Anticommuting sets for the transverse-field Ising model on an infinite decorated chain of four sites per cell

Each site has a spin ½ with Pauli matrices X, Y, Z, and a string is a product of these. H is the sum of h over all shifts of the site numbers by multiples of 4. Enclose the ground-state energy per cell, e₀, for
  (a) h = 2Z₁Z₃ + 2Z₁Z₄ + 2Z₂Z₃ + 3Z₂Z₅ + 3Z₂Z₆ + 2Z₄Z₈ − 4X₁ − 3X₂ − 2X₃ − 3X₄
  (b) h = −3Z₁Z₃ − 2Z₁Z₄ − 2Z₂Z₃ − 2Z₂Z₅ − 2Z₂Z₆ − 2Z₄Z₈ − 3X₁ − 3X₂ − 3X₃ − 5X₄

Bounds are rounded outwards (lower ones down, upper ones up). Percentages come from the rounded numbers as printed.

(a) Giving each term its own lowest eigenvalue, e₀ ≥ −26. After averaging the state over shifts, a string and its shifts have the same mean. These terms anticommute:
  Z₁Z₃ with X₁, X₃
  Z₁Z₄ with X₁, X₄
  Z₂Z₃ with X₂, X₃
  Z₂Z₅ with X₂, X₅
  Z₂Z₆ with X₂, X₆
  Z₄Z₈ with X₄, X₈
A sum Σ aP of mutually anticommuting strings squares to Σ a², so it is at least −√(Σ a²). Splitting the terms into such groups,
  −3X₂ + 3Z₂Z₆ ≥ −√(9 + 9) = −3√2
  −2X₃ + 2Z₁Z₃ ≥ −√(4 + 4) = −2√2
  −3X₄ + 2Z₁Z₄ ≥ −√(9 + 4) = −√13
  −4X₅ + 3Z₂Z₅ ≥ −√(16 + 9) = −5
  2Z₂Z₃ + 2Z₄Z₈ ≥ −4 (term by term)
and e₀ ≥ −9 − 5√2 − √13 ≥ −19.6767.

Putting a = ⟨P⟩ gives Σ⟨P⟩² ≤ 1 on any such set. These inequalities can be added with weights, even where the sets overlap. The weighted sets
  3 × {Z₁Z₃, X₁}
  1 × {Z₁Z₃, X₃}
  4 × {Z₂Z₃, X₃}
  1 × {Z₁Z₄, X₁}
  3 × {Z₁Z₄, X₄}
  1 × {Z₂Z₅, X₂}
  5 × {Z₂Z₅, X₅}
  6 × {Z₂Z₆, X₂}
  4 × {Z₄Z₈, X₄}
add up to 4⟨Z₁Z₃⟩² + 4⟨Z₁Z₄⟩² + 4⟨Z₂Z₃⟩² + 6⟨Z₂Z₅⟩² + 6⟨Z₂Z₆⟩² + 4⟨Z₄Z₈⟩² + 9⟨X₁⟩² + 7⟨X₂⟩² + 5⟨X₃⟩² + 7⟨X₄⟩² ≤ 28. By Cauchy–Schwarz, with each squared coupling divided by its coefficient in that sum,
  ⟨h⟩² ≤ 28·(4/4 + 4/4 + 4/4 + 9/6 + 9/6 + 4/4 + 16/9 + 9/7 + 4/5 + 9/7) = 15308/45,
so e₀ ≥ −18.4440.

For an upper bound, start from the uniform mixture with Z₂Z₃ = Z₁Z₄ = Z₂Z₅ = Z₂Z₆ = −1, repeated every four sites. With c = cos θ and s = sin θ, U = exp(iθG/2) has U†PU = cP + i·sPG if P anticommutes with G. Apply U, with all its repeats, in turn for
  G = Z₂Y₅, c₁ = 15/17, s₁ = 8/17
  G = Z₂Y₃, c₂ = 15/17, s₂ = 8/17
  G = Z₁Y₄, c₃ = 12/13, s₃ = 5/13
Only products of the fixed strings have nonzero means in the starting state, so ⟨Z₁Z₃⟩ = −c₁c₂ = −225/289, ⟨Z₁Z₄⟩ = −c₁c₃ = −180/221, ⟨Z₂Z₃⟩ = −c₂ = −15/17, ⟨Z₂Z₅⟩ = −c₁ = −15/17, ⟨Z₂Z₆⟩ = −1, ⟨Z₄Z₈⟩ = −c₃² = −144/169, ⟨X₁⟩ = s₁c₃ = 96/221, ⟨X₂⟩ = 0, ⟨X₃⟩ = s₂ = 8/17, ⟨X₄⟩ = c₁s₃ = 75/221. This gives ⟨h⟩ = 2·(−225/289) + 2·(−180/221) + 2·(−15/17) + 3·(−15/17) + 3·(−1) + 2·(−144/169) − 4·(96/221) − 2·(8/17) − 3·(75/221) ≤ −15.9987.

Hence −18.4440 ≤ e₀ ≤ −15.9987, a gap of 15% of the trial energy's depth below the spectrum's mean (at 0). A ring of 12 sites, which the trial state does not fit, gives −14.783 (uncertified).

(b) Term by term, e₀ ≥ −27. Grouping the terms,
  −3X₁ − 3Z₁Z₃ ≥ −√(9 + 9) = −3√2
  −3X₂ − 2Z₂Z₅ ≥ −√(9 + 4) = −√13
  −3X₃ − 2Z₂Z₃ ≥ −√(9 + 4) = −√13
  −5X₄ − 2Z₁Z₄ ≥ −√(25 + 4) = −√29
  −2Z₂Z₆ − 2Z₄Z₈ ≥ −4 (term by term)
and e₀ ≥ −4 − 3√2 − 2√13 − √29 ≥ −20.8390.

The weighted sets
  2 × {Z₁Z₃, X₁}
  1 × {Z₁Z₃, X₃}
  2 × {Z₂Z₃, X₃}
  2 × {Z₁Z₄, X₄}
  1 × {Z₂Z₅, X₂}
  1 × {Z₂Z₅, X₅}
  2 × {Z₂Z₆, X₂}
  2 × {Z₄Z₈, X₄}
add up to 3⟨Z₁Z₃⟩² + 2⟨Z₁Z₄⟩² + 2⟨Z₂Z₃⟩² + 2⟨Z₂Z₅⟩² + 2⟨Z₂Z₆⟩² + 2⟨Z₄Z₈⟩² + 3⟨X₁⟩² + 3⟨X₂⟩² + 3⟨X₃⟩² + 4⟨X₄⟩² ≤ 13. By Cauchy–Schwarz,
  ⟨h⟩² ≤ 13·(9/3 + 4/2 + 4/2 + 4/2 + 4/2 + 4/2 + 9/3 + 9/3 + 9/3 + 25/4) = 1469/4,
so e₀ ≥ −√1469/2 ≥ −19.1638.

For an upper bound, take these blocks side by side (unnormalized, with Z = 1 on ↑), repeated every four sites:
  7|↑↑⟩ + 2|↑↓⟩ + 2|↓↑⟩ + |↓↓⟩ on sites 1 and 3, with ⟨X₁⟩ = ⟨X₃⟩ = 16/29, ⟨Z₁⟩ = ⟨Z₃⟩ = 24/29, ⟨Z₁Z₃⟩ = 21/29
  5|↑⟩ + |↓⟩ on site 2, with ⟨X₂⟩ = 5/13, ⟨Z₂⟩ = 12/13
  2|↑⟩ + |↓⟩ on site 4, with ⟨X₄⟩ = 4/5, ⟨Z₄⟩ = 3/5
A term's mean is the product of its parts' means in the blocks. This gives ⟨h⟩ = −3·(21/29) − 2·(24/29)·(3/5) − 2·(12/13)·(24/29) − 2·(12/13)·(24/29) − 2·(12/13)·(12/13) − 2·(3/5)·(3/5) − 3·(16/29) − 3·(5/13) − 3·(16/29) − 5·(4/5) ≤ −17.1095.

Hence −19.1638 ≤ e₀ ≤ −17.1095, a gap of 12% of the trial energy's depth below the spectrum's mean (at 0). A ring of 12 sites gives −17.313 (uncertified).